Ground state of 20 particles with the inverse-cube repulsion 1/r³ on a cone

20 identical classical particles lie on the cone z = 2ρ, ρ ≤ 1 (ρ is the distance from the z axis). Each of the 190 pairs adds v = 1/r³, with r the straight-line distance. Enclose the lowest energy E₀ over all configurations.

Bounds, including the cost of any other n, are rounded outwards (lower ones down, upper ones up). Gaps come from the printed bounds.

The tangent in r² at r = 1.81 gives v ≥ 0.4216 − 0.077215r² (rounded outwards). All points lie in a ball of squared radius 1.5625, so Σ_pairs r² ≤ 625, and E₀ ≥ 31. A regular 20-gon at ρ = 1 has the distances 0.313, 0.618, 0.908, 1.176, 1.414, 1.618, 1.782, 1.902, 1.975, 2. Unrounded, they give v = 32.65, 4.236, 1.336, 0.6155, 0.3536, 0.2361, 0.1767, 0.1453, 0.1297, 0.1250, so E₀ ≤ 799.

The best of 600 numerical descents (point group Cs), with its particles grouped by place on the meridian, and with distances and energies from the unrounded positions:
particles | ρ | z | azimuths φ (°) | nearest r | Σv within
1 | 0 | 0 | – | 0.807 | 0
3 | 0.36 to 0.37 | 0.72 to 0.73 | 24 144 264 | 0.631 | 11.859
6 | 0.67 to 0.7 | 1.34 to 1.4 | 24 84 144 204 264 324 | 0.68 to 0.69 | 23.258
10 | 1 | 2 | 0 37 72 108 144 180 216 252 288 324 | 0.61 to 0.62 | 52.973
Pairs between rows add 5.516 (1 with 2), 1.680 (1 with 3), 0.894 (1 with 4), 22.960 (2 with 3), 7.064 (2 with 4), 49.074 (3 with 4). The total, verified and rounded up, gives E₀ ≤ 175.28.

Let K(x, x′) = Σ_m K_m(s, s′) cos m(φ − φ′), s being the place on the meridian. If each K_m is a positive semidefinite form in a few functions of s, then Σ_ij K, with i = j included, is a sum of squares. Subtracting it and sharing the one-body terms among the pairs gives E₀ ≥ 190 min [v − 2K(x, x′) + W(x) + W(x′)] with W = −K(x, x)/19. With functions adapted to the trial configuration above, a semidefinite program picks K at sampled positions, and the minimum is then bounded rigorously on small cells that cover all positions. Its dual, the relaxed optimum, is a pair distribution that no configuration need have. The table gives its (uncertified) particle count and mean z in zones cut midway between the rows above. Gaps are relative to 20a|v′(a)| = 247, with a = 0.624 the median nearest distance.
functions for m = 0, 1, … | relaxed optimum | lower bound | gap | seconds
5 2 1 1 | 1.22 at ≈0, 2.16 at 0.88, 2.64 at 1.12, 13.98 at 1.99 | 105.3 | 28% | 6.6
6 3 3 2 1 | 1.27 at 0.07, 2.2 at 0.82, 4.18 at 1.22, 12.35 at 1.99 | 142.8 | 13% | 7.1
8 6 4 4 2 2 1 1 | 1.04 at 0.01, 2.65 at 0.71, 5.9 at 1.34, 10.41 at 2 | 170.57 | 1.9% | 6.4
11 9 7 6 5 4 3 3 2 1 1 | 1 at ≈0, 3.01 at 0.73, 6 at 1.37, 9.99 at 2 | 174.91 | 0.15% | 10
13 12 11 9 8 7 7 6 5 4 3 3 2 1 1 | 1 at ≈0, 3 at 0.73, 6 at 1.37, 10 at 2 | 175.04 | 0.097% | 34

A harmonic costs nothing on a thin ring where its own sum vanishes. On the trial's largest row, the unrounded angles give Σ_ij cos m(φ − φ′) = 0.0002, 4×10⁻⁶, 0.002, 0.003, 8×10⁻⁷, 0.01, 0.01, 2×10⁻⁵, 0.02, 99.87, 0.03, 0.0003, 0.05, 0.03 for m = 1 to 14. Most of the best kernel's gap of 0.24 is lost in passing from sampled positions to whole cells.

The number n of particles with z < 0.375 is 1 in the trial and 1 in the best kernel's relaxed optimum. Once n is fixed, pairs with two, one or no particles there can have separate minima. For n = 1 a new kernel gives 19 × 0.84177 + 171 × 0.9302 ≥ 175.05. One more kernel is made for n = 0 and one for n = 2 to 20 together (87 s in all), and each n takes the best bound from any kernel, the earlier ones included:
n | E, at least
0 | 186.90
1 | 175.05
2 | 180.23
3 | 192.54
4 to 20 | 205.46
Every ground state thus has n = 1, and any other n costs at least 4.9 more. In all, 175.05 ≤ E₀ ≤ 175.28, a gap of 0.093% against the tangent's 58%.